Ising star of seven spins with a mode that reaches two spins

With Pauli matrices X, Y, Z, and no cut-off on the quanta, whose energy is the unit,
H = h + a†a + gV(a + a†), g = 0.4,
h = 0.5(X₁ + X₂ + X₃ + X₄ + X₅ + X₆ + X₇) − 0.25(Z₁Z₂ + Z₁Z₃ + Z₁Z₄ + Z₁Z₅ + Z₁Z₆ + Z₁Z₇),
V = Z₂ + Z₅.
Enclose the lowest energy E.

Bounds are rounded outwards (lower ones down, upper ones up). Gaps come from the printed numbers.

h has the lowest level −3.699. With |A|² = A†A, dropping |a + gV|² leaves h − 0.16V² ≥ −4.104, where
V² = 2 + 2Z₂Z₅.
The bound ignores the commutators
C = [h, V] = −i(Y₂ + Y₅),
D = [V, C] = −2(X₂ + X₅),
C†C = 2 + 2Y₂Y₅.

Eigenstates have ⟨[H, Va]⟩ = ⟨(C − V)a − gV²⟩ = 0. Adding cg times this and its adjoint turns the square into |a + g(1 − c)V − gcC|², and leaves h − g²[(1 + c²)V² − c(1 − c)D + c²C†C]. Its lowest level, a lower bound on E for any c, is at least −4.061 at c = 0.1, −4.049 at 0.15, −4.044 at 0.2, −4.045 at 0.25 and −4.052 at 0.3 (near the best of eleven values tried, 60 ms in all). For c = 0.2 the operator is
h − 0.1664V² + 0.0256D − 0.0064C†C = −0.3456 + 0.5(X₁ + X₃ + X₄ + X₆ + X₇) + 0.4488(X₂ + X₅) − 0.25(Z₁Z₂ + Z₁Z₃ + Z₁Z₄ + Z₁Z₅ + Z₁Z₆ + Z₁Z₇) − 0.0128Y₂Y₅ − 0.3328Z₂Z₅.

The adiabatic bound works with the coordinate q = (a + a†)/2 instead. The zero-point energy of an oscillator of frequency κ gives a†a ≥ (1 − κ²)q² − (1 − κ)/2, and what is left can be minimized at each q. The lowest level of h + 0.8qV is concave in q, so it lies above its chords, and its slope is at most 1.6 in size. At q = 0, ±0.2, …, ±1 it is at least −3.699, −3.773, −3.953, −4.187, −4.449, −4.727. With κ = 0.4 the worst piece is −3.337 − 1.39q + 0.84q² − 0.3, at q ≈ 0.827, so E ≥ −4.213. A finer and wider grid gives −4.211 at κ = 0.4, and a coherent state at q = 0.65 gives E ≤ −3.827.

Ritz gives −3.890 with 1 quantum, −3.944 with 2 and −3.96112 with 4. From below, E ≥ x if every 128×128 pivot Fₙ = h + n − x − (n + 1)g²VFₙ₊₁⁻¹V is positive, where a completed square shows Fₙ ≥ n/2 for large n. With that and Ritz at 16 quanta, E is in [−3.9615539, −3.9615538] (0.3 s). Relative to the shift from h's level (≈ 0.263) the gaps are 54% (square), 31% (commutator) and 95% (adiabatic).

uncertified means | h | V² | D | C†C
lowest level at c = 0 | −3.65 | 2.82 | 3.47 | 1.44
at c = 0.2 | −3.64 | 2.92 | 3.36 | 1.40
Ritz state, with ⟨a†a⟩ ≈ 0.27 | −3.54 | 2.92 | 2.98 | 1.86

As g varies, with the lower bounds on the left:
g | square | commutator (c) | adiabatic (κ) | E | coherent state
0.1 | −3.721 | −3.717 (0.25) | −3.730 (0.94) | [−3.712, −3.711] | −3.698
0.2 | −3.791 | −3.773 (0.25) | −3.826 (0.8) | [−3.752, −3.751] | −3.698
0.3 | −3.915 | −3.877 (0.25) | −3.982 (0.6) | [−3.829, −3.828] | −3.701
0.4 | −4.104 | −4.044 (0.2) | −4.211 (0.4) | [−3.962, −3.961] | −3.827
0.6 | −4.724 | −4.639 (0.15) | −4.934 (0.2) | [−4.523, −4.522] | −4.479
0.8 | −5.712 | −5.636 (0.1) | −6.012 (0.1) | [−5.547, −5.546] | −5.536